Three protons and five neutrons in the 0f7/2 shell with an attraction in J = 6 pairs alone: bounds on the lowest T = 1 level

Three protons and five neutrons occupy one j = 7/2 orbit, a finite basis of 16 states. In MeV,
H = −n₆,
where n_J counts the pairs of angular momentum J = 0, …, 7 (isospin 1 for even J, 0 for odd). The lowest level thus has as many J = 6 pairs as its quantum numbers permit. Bound E, the lowest of the 184 levels with isospin T = 1 and any total spin I.

Bounds are rounded outwards (lower ones down, upper ones up). Gaps and percentages come from the printed numbers.

⟨H⟩ depends only on the mean n_J ≥ 0, so minimizing it under any conditions that every state obeys bounds E from below. There are 8·7/2 = 28 pairs, so E ≥ 28·(−1) = −28. Written as a sum over pairs, T² fixes Y = n₀ + n₂ + n₄ + n₆ at T(T + 1)/2 + 3·8·6/8 = 19. These sum rules give −19.00, at n₁ = 9 and n₆ = 19.

The square of the rank-k multipole operator (k = 1, …, 7) can't be negative. Recoupled into pairs, it is G_k = 8 + 2 Σ R_k(J) n_J ≥ 0, with R_k(J) = −8(−1)^J{7/2 7/2 J; 7/2 7/2 k} (a 6j symbol). The isovector one (k ≥ 1) is G′_k = 24 + 2 (Σ_(J even) − 3 Σ_(J odd)) R_k(J) n_J ≥ 0. The SO(5) quasi-spin Casimir gives n₀ = [(8 − v)(14 − v)/4 + t(t + 1) − 2]/8 at seniority v and reduced isospin t. State counting allows (v, t) = (2, 1), (2, 0), (4, 2), (4, 1), (6, 1) and (6, 0), with n₀ = 9/4, 2, 7/4, 5/4, 1/2 and 1/4, so 1/4 ≤ n₀ ≤ 9/4.

Of these 16 inequalities the minimum violates five. Each step imposes the violated one that raises the bound most. Only the closest runners-up are named, and bounds come from the unrounded minima.
1. G₃ = 8 − (462 n₀ + 286 n₁ + 22 n₂ − 186 n₃ − 202 n₄ + 6 n₅ + 238 n₆ − 98 n₇)/231 is −22.7 there. Imposing G₃ ≥ 0 gives E ≥ −16.73, at n₃ = 9, n₄ = 25/11 and n₆ = 184/11. In its place, n₀ ≥ 1/4 would give −18.75, G′₂ (which was −32) would give no gain and G′₄ (which was −8.4) would give no gain.
2. G₄ = 8 + (1386 n₀ + 506 n₁ − 462 n₂ − 606 n₃ + 154 n₄ + 618 n₅ − 462 n₆ + 98 n₇)/693 is −10.5 there. Imposing G₄ ≥ 0 gives E ≥ −14.97, at n₃ ≈ 0.190, n₄ ≈ 4.03, n₆ ≈ 14.97 and n₇ ≈ 8.81. In its place, G′₃ (which was −13) would give −15.03, G₂ (which was −3.8) would give −15.82 and G′₆ (which was −6.2) would give −16.31.
3. Imposing n₀ ≥ 1/4 gives E ≥ −14.72, at n₀ = 1/4, n₃ ≈ 0.843, n₄ ≈ 4.03, n₆ ≈ 14.72 and n₇ ≈ 8.16. In its place, G′₂ (which was −13) would give −14.84.
4. G′₂ = 24 + (210 n₀ − 510 n₁ + 98 n₂ − 30 n₃ − 70 n₄ + 330 n₅ − 70 n₆ − 294 n₇)/105 is −11.1 there. Imposing G′₂ ≥ 0 gives E ≥ −14.62, at n₀ = 1/4, n₃ ≈ 1.96, n₄ = 91/22, n₅ ≈ 1.39, n₆ = 643/44 and n₇ ≈ 5.65. In its place, G′₃ (which was −0.56) would give −14.65.
Now all 16 hold. The linear program's multipliers give a certificate, in which no term after the first is negative in this sector. Using Σ n_J = 28,
H = −643/44 + (7/11) n₁ + (19/33) n₂ + (7/16) G₃ + (3/16) G₄ + (89/99) (n₀ − 1/4) + (5/528) G′₂ − (23/99) (Y − 19) ≥ −643/44.
Leaving out one group at a time, the linear program falls to −18.75 without the odd-rank G_k, to −14.72 without the G′_k and to −14.65 without the even-rank G_k, and can spare seniority.

Trial states in this sector bound E from above. The best T = 1 vector in 256 determinants (30 ms), with n_J ≈ 0.25, 0.18, 1.73, 0.96, 5.29, 2.50, 11.73, 5.36, gives E ≤ −11.73. The best vector's excess of 2.89 MeV over −14.62 comes from the certificate's terms (multiplier times value in the unrounded state), led by (7/16)·2.63 for G₃ (40%), (19/33)·1.73 for n₂ (34%), (3/16)·2.98 for G₄ (19%), (7/11)·0.179 for n₁ (4%) and (5/528)·6.48 for G′₂ (2%). The other 1% is rounding.

For O of the form a†a†a† (T1) or a†a†a (T2), the three-body terms of O†O + OO† ≥ 0 cancel, which leaves 37 matrix conditions on the n_J, of size ≤ 8. Step 4 violates 18, above all T2 at rank 3/2 and isospin 1/2. That one implies 77 n₀ + 75 n₁ + 35 n₂ − 53 n₃ + 27 n₄ + 127 n₅ − 37 n₆ − 6 n₇ ≥ 0, where step 4 has −371, and this cut alone gives −13.46. With all 37, a minimum (uncertified) has n_J ≈ 0.25, 0.24, 1.69, 1.00, 5.15, 2.50, 11.91, 5.26.
conditions | E ≥ | gap | time
sum rules | −19.00 | 250% | <1 ms
linear program | −14.62 | 99% | 1 ms
+ T1 | −12.39 | 23% | 10 ms
+ T2 | −11.91 | 6.2% | 40 ms
Gaps to the upper bound are shares of the 2.91 MeV of binding below −8.82, the mean energy of all T = 1 states. So −11.91 ≤ E ≤ −11.73 MeV, with the lower bound from the T2 row, whose own certificate isn't printed.

Adding ⟨H⟩ ≤ −11.73 and extremizing each n_J encloses its mean in the true lowest state.
J | linear program | + T1, T2
0 | 0.25 to 1.97 | 0.25 to 0.42
1 | 0.00 to 3.31 | 0.15 to 0.71
2 | 0.00 to 4.83 | 1.66 to 1.98
3 | 0.00 to 6.22 | 0.94 to 1.67
4 | 2.19 to 7.02 | 5.04 to 5.36
5 | 0.00 to 4.87 | 2.30 to 2.74
6 | 11.73 to 14.62 | 11.73 to 11.91
7 | 0.02 to 6.70 | 4.14 to 5.46
An average state of this isospin has n₆ = 247/28, so the lowest one has at least 1.3 times as many J = 6 pairs.